Sums of squares for a spin-½ chain with XIX and ZZ terms

Each site n ∈ ℤ has a spin ½, with Pauli matrices Xₙ, Yₙ, Zₙ, and

H = Σₙ [−XₙXₙ₊₂ − 1.5 ZₙZₙ₊₁].

Bound the ground-state energy per site, e, by writing H as a constant plus squares.

Bounds are rounded outwards (lower ones down, upper ones up), but values after ≈ are rounded to the nearest. Gaps come from the printed numbers.

Term by term, e ≥ −2.5. Anticommuting terms do better: (−X₁X₃ − 1.5Z₁Z₂)² = 3.25, so e ≥ −√3.25 ≥ −1.803.

A square A†A has a nonnegative mean, and a Pauli string's lies in [−1, 1]. Write ≃ for equality once summed over translates.
A = 10X₁X₃ + 9Y₁Y₃ − 4X₃X₅ has A†A = 197 − 180Z₁Z₃ − 80X₁X₅.
B = 7 − 3Z₂Z₃ − 3Z₃Z₄ − 2X₁X₃ − 2X₃X₅ has B†B = 75 − 42Z₂Z₃ − 42Z₃Z₄ − 28X₁X₃ + 18Z₂Z₄ − 28X₃X₅ + 8X₁X₅ ≃ 75 − 84Z₁Z₂ − 56X₁X₃ + 18Z₁Z₃ + 8X₁X₅.
The summand of H is then ≃ (1/560) A†A + (1/56) B†B − 947/560, so e ≥ −947/560 ≈ −1.6911.

Matrix-product states of bond dimension χ give e ≤ −1.543 (χ = 2), −1.5882 (χ = 4) and −1.5885 (χ = 8 to 32). From its unrounded means, the best has ⟨A†A⟩ = 20 and ⟨B†B⟩ = 3.74. With their weights these contribute 0.036 + 0.067 = 0.103, which up to rounding is its excess over −947/560. The best product state found has −1.5000, which puts the correlation energy at about 0.0885. Gaps to −1.5885 below are fractions of that.

A semidefinite program finds the best squares built from all strings, of limited length, in a window of sites, with leftover terms of H bounded by their size:

most factors | most sites spanned | window | strings | e ≥ | gap | time
1 | 1 | 4 | 13 | −2.5 | 10× | 0.01 s
1 | 1 | 12 | 37 | −2.5 | 10× | 0.01 s
2 | 2 | 4 | 40 | −1.803 | 242% | 0.01 s
2 | 2 | 10 | 112 | −1.694 | 119% | 0.03 s
2 | 3 | 6 | 100 | −1.651 | 71% | 0.03 s
3 | 3 | 4 | 112 | −1.803 | 242% | 0.02 s
3 | 3 | 6 | 208 | −1.615 | 30% | 0.07 s
2 | 3 | 10 | 184 | −1.630 | 47% | 0.07 s
3 | 3 | 8 | 304 | −1.607 | 21% | 0.2 s
3 | 3 | 12 | 496 | −1.5983 | 11% | 1 s
3 | 4 | 6 | 397 | −1.610 | 24% | 0.2 s
4 | 4 | 6 | 640 | −1.610 | 24% | 1 s
4 | 4 | 8 | 1024 | −1.603 | 16% | 8 s

So −1.5983 ≤ e ≤ −1.5885. The lower bound comes from the row (3, 3, 12), by a separate certificate that is not printed.

uncertified mean | best row's optimum | trial state
XₙXₙ₊₂ | 0.229 | 0.189
ZₙZₙ₊₁ | 0.913 | 0.933
ZₙZₙ₊₂ | 0.939 | 0.959
XₙXₙ₊₄ | 0.080 | 0.055